Free energy of the spin-½ transverse-field Ising antiferromagnet on the bow-tie lattice at T = 2

The infinite bow-tie lattice has sites A and B in each cell (x,y). The bonds are A–A(1,0), A–B, A–B(−1,0), A–B(0,−1), A–B(−1,−1) and their translates, where a bare letter means cell 0. Each site has Pauli matrices X, Y, Z, and H is the sum of XᵢXⱼ over bonds and −Zᵢ over sites. Bound f = −T ln tr e^(−H/T) per site.

Bounds are rounded outwards (lower ones down, upper ones up). Gaps and their scale Δ come from the printed numbers, and Δ is rounded up.

Cover the lattice with copies of a tile of N sites. The product of their Gibbs states gives Nf ≤ −T ln tr e^(−H_tile/T) + ⟨cut bonds⟩ (Gibbs–Bogoliubov). For a lower bound, put bonds related by H's symmetries in one class, and divide each coupling in the tile by the share of its class that the tiles keep. H is then the mean of that tiling's symmetric images, and as f is concave in H, Nf is at least the scaled tile's free energy.

The tile 1 = A, 2 = B has these levels.
even number of ↓: on ↑↑, ↓↓, [−2, 1; 1, 2] gives −√5, √5
odd number of ↓: on ↑↓, ↓↑, [0, 1; 1, 0] gives −1, 1
The trace is e^(1.1180) + e^(1/2) + e^(−1/2) + e^(−1.118) ≈ 5.641, and the cut bonds average zero, so f ≤ −1.7300. It lacks a class of bond, and so gives no lower bound.

The tile 1 = B(0,−1), 2 = A, 3 = B, 4 = A(1,0), repeated by (2,0) and (1,1), has these levels.
even number of ↓: the characteristic polynomial has the factor E³ − E² − 29E − 3, and the levels are −4.851, −√5, −1 (×2), −0.104, 1, √5, 5.955
odd number of ↓: the characteristic polynomial has the factor E³ − 3E² − 21E + 31, and the levels are −4.058, −3, −√5, −1, 1, 1.335, √5, 5.723
With them unrounded, the trace is e^(2.43) + e^(2.03) + e^(3/2) + 2e^(1.12) + 3e^(1/2) + … ≈ 38.00, so f ≤ −1.8187. Scaling 1–2, 2–3, 1–4, 2–4, 3–4 by 2 makes the trace e^(3.45) + e^(3.33) + e^(2) + e^(1.92) + e^(1.41) + … ≈ 89.22, so f ≥ −2.2456.

These are the bounds from the most compact tiles found, with times that leave out that search.
N | bonds kept | f ≥ | f ≤ | time
2 | 1 of 5 | – | −1.7300 | <0.01 s
4 | 5 of 10 | −2.2456 | −1.8187 | 0.01 s
6 | 8 of 15 | −2.2712 | −1.8309 | 0.02 s
8 | 12 of 20 | −2.2017 | −1.8767 | 0.05 s
10 | 16 of 25 | −2.2083 | −1.8961 | 0.6 s

Now order the sites by y, then x, then letter. Give each a shield, a few earlier sites, and let h be its bonds to earlier sites plus its field. By strong subadditivity, f is at least the mean over sites of ⟨h⟩ − T[S(site and shield) − S(shield)]. Each term alone is at least −T ln λmax(R), where R is e^(−h/T) traced over the site.
A has the earlier neighbours B(−1,0), A(−1,0), B(0,−1), B(−1,−1), and R has eigenvalues 2.255 (×6), 3.386 (×8), 7.985 (×2). Its shield then grows by B(1,−1).
B has the earlier neighbour A, and R = 2.521. Its shield then grows by B(−1,0), B(1,−1), B(0,−1), B(2,−1).
So −ln(7.985 × 2.521) gives f ≥ −3.01. The Markov entropy decomposition instead minimizes that mean over density matrices that agree wherever their images under H's symmetries overlap, with shields grown to k sites. Its gap to the best tiling's f ≤ −1.8961 is given relative to Δ = 0.652, the most that the best lower bound lets f lie below −T ln 2.
k | unknown averages | f ≥ | gap/Δ | time
1 | 225 | −2.2221 | 50% | 0.5 s
2 | 225 | −2.1760 | 43% | 0.5 s
3 | 263 | −2.1212 | 35% | 0.6 s
4 | 360 | −2.0496 | 24% | 1 s
5 | 1661 | −2.0377 | 22% | 19 s

These are some uncertified averages in the density matrices that attain those bounds.
average | k = 1 | k = 2 | k = 5
⟨XX⟩ on A, A(1,0) | 0.124 | −0.040 | −0.068
⟨XX⟩ on A, B | −0.512 | −0.432 | −0.346
⟨Z⟩ on A | 0.355 | 0.355 | 0.365
⟨Z⟩ on B | 0.279 | 0.318 | 0.370
⟨XX⟩ on B(−1,0), B(0,−1) | 0.919 | 0.258 | 0.087
⟨XX⟩ on B(−1,0), B(−1,−1) | 0.920 | 0.895 | 0.268
⟨XX⟩ on A(−1,0), B(0,−1) | −0.495 | 0.277 | 0.145
⟨XX⟩ on B(0,−1), B(−1,−1) | 0.919 | 0.255 | 0.190

With translations as the only lattice symmetry, k = 2 gives −2.1978. For comparison, the high-temperature series −T ln 2 − (7/4)T⁻¹ + T⁻² + (1/8)T⁻³ is no bound. It is set beside the bounds on f here.
T | k = 2 ≥ | tiles ≤ | series
8 | −5.834 | −5.699 | −5.748
4 | −3.280 | −3.062 | −3.146
2 | −2.176 | −1.896 | −1.996
1 | −1.785 | −1.481 | −1.318
1/2 | −1.702 | −1.378 | 1.153